Free energy of a sixteen-vertex model on the square lattice

Each edge of the infinite square lattice is empty (0) or carries a bond (1). A vertex has Boltzmann weight 1 with one bond, two bonds in line or two bonds at a right angle; 3 with four bonds; and is otherwise forbidden. Bound κ = lim Z^(1/N), where Z sums these weights on a rectangle of N vertices, with the outgoing edges free. The free energy per vertex is −kT ln κ.

Bounds are rounded outwards (lower ones down, upper ones up), and the gaps between them come from the printed numbers.

Let λₙ and μₙ be the growth factors of Z per row on an open strip and on a cylinder, with rows of n vertices. Building Z column by column instead uses a matrix S that is symmetric, because the weights are mirror symmetric. Rayleigh's principle for S, with half of a strip as trial vector, gives κ^(n−m) ≥ λₙ/λₘ for even m < n, and tr Sⁿ gives κⁿ ≤ μₙ for even n (Calkin–Wilf).

Each growth factor is the top eigenvalue of a transfer matrix T, in which a row stands for the n edges that lead to the next. Rows equivalent under spatial symmetry form one class. Entry (i, j) sums the weights of all rows of class j that can follow one of class i. Rows that are forbidden, or that nothing can follow, are left out.

With no vertices a row is one free edge, so λ₀ = 2.
Strip of 1, on 0, 1: T = [3 3; 3 4], so λ₁ = (7 + √37)/2 ≈ 6.5414.
Strip of 2, on 00, 01, 11: T = [5 8 5; 4 12 5; 5 10 10] has the characteristic factor x³ − 27x² + 123x − 130, so λ₂ ≈ 21.579.
Cylinder of 2, joined both ways round, on 00, 01, 11: T = [3 4 3; 2 6 1; 3 2 10] has the characteristic factor x³ − 19x² + 89x − 64, so μ₂ ≈ 12.061.
Strip of 3, on 000, 001, 010, 011, 101, 111: T = [8 14 5 14 5 8; 7 16 7 14 10 9; 5 14 13 16 8 7; 7 14 8 26 9 11; 5 20 8 18 15 7; 8 18 7 22 7 28] maps (11, 13, 13, 16, 15, 20) to (794, 930, 922, 1134, 1072, 1430), so 1134/16 ≤ λ₃ ≤ 794/11. Numerically, λ₃ ≈ 71.316.
Cylinder of 3, on 000, 001, 011, 111: T = [4 9 9 4; 3 13 12 5; 3 12 19 1; 4 15 3 28] maps (7, 9, 8, 20) to (261, 334, 301, 747), so 334/9 ≤ μ₃ ≤ 301/8. Numerically, μ₃ ≈ 37.342.
Strip of 4, on 0000, 0001, 0010, 0011, 0101, 0110, 0111, 1001, 1011, 1111: T = [13 22 18 24 12 10 22 10 18 13; 11 28 18 20 22 11 26 15 24 14; 9 18 30 24 30 9 24 9 24 12; 12 20 24 42 24 9 24 7 42 21; 6 22 30 24 40 15 22 17 32 11; 10 22 18 18 30 37 40 13 24 13; 11 26 24 24 22 20 68 14 32 29; 10 30 18 14 34 13 28 25 32 17; 9 24 24 42 32 12 32 16 56 13; 13 28 24 42 22 13 58 17 26 82] maps (24, 28, 28, 34, 32, 34, 43, 33, 39, 55) to (5665, 6629, 6567, 8078, 7566, 7990, 10093, 7802, 9223, 12921), so 6567/28 ≤ λ₄ ≤ 8078/34. Numerically, λ₄ ≈ 235.82.
Cylinder of 4, on 0000, 0001, 0011, 0101, 0111, 1111: T = [7 20 24 4 20 7; 5 24 20 14 24 6; 6 20 32 14 32 11; 2 28 28 22 24 7; 5 24 32 12 56 1; 7 24 44 14 4 82] maps (18, 20, 26, 24, 27, 56) to (2178, 2410, 3156, 2892, 3258, 6786), so 2410/20 ≤ μ₄ ≤ 3156/26. Numerically, μ₄ ≈ 120.94.

Each eigenvalue lies between a Rayleigh quotient and the largest ratio (Tv)ᵢ/vᵢ of a positive vector (Collatz–Wielandt), and what follows uses those enclosures unrounded, or the exact values. The table skips some odd n, takes the best m, and gives the least gap so far in ln κ over the estimated entropy, Δ ≈ 0.802 per vertex.
n | m | κ ≥ | κ ≤ | gap/Δ | time
1 | 0 | 3.2706 | – | – | <0.01 s
2 | 0 | 3.2847 | 3.4729 | 6.9% | <0.01 s
3 | 2 | 3.3048 | – | 6.2% | <0.01 s
4 | 2 | 3.3057 | 3.3163 | 0.40% | <0.01 s
5 | 4 | 3.3074 | – | 0.34% | <0.01 s
6 | 4 | 3.3075 | 3.3087 | 0.045% | <0.01 s
8 | 6 | 3.30788 | 3.30803 | 0.0057% | <0.01 s
10 | 8 | 3.307934 | 3.307956 | 0.00083% | 0.01 s
12 | 10 | 3.3079436 | 3.3079472 | 0.00014% | 0.04 s
14 | 12 | 3.30794543 | 3.30794604 | 2.3×10⁻⁵% | 0.2 s
16 | 14 | 3.30794576 | 3.30794587 | 4.1×10⁻⁶% | 0.7 s

Altogether 1.196327380 ≤ ln κ ≤ 1.196327414. With all weights raised to the powers 1 ∓ 0.0005, μ₁₆ gives κ ≤ 3.30729460 and κ ≤ 3.30859828. As ln κ is convex in that power, chords to κ ≥ 3.30794576 bound its slope, the mean log weight per vertex: 0.39373 ≤ ⟨ln w⟩ ≤ 0.39448. So the entropy has 0.80184 ≤ ln κ − ⟨ln w⟩ ≤ 0.80260.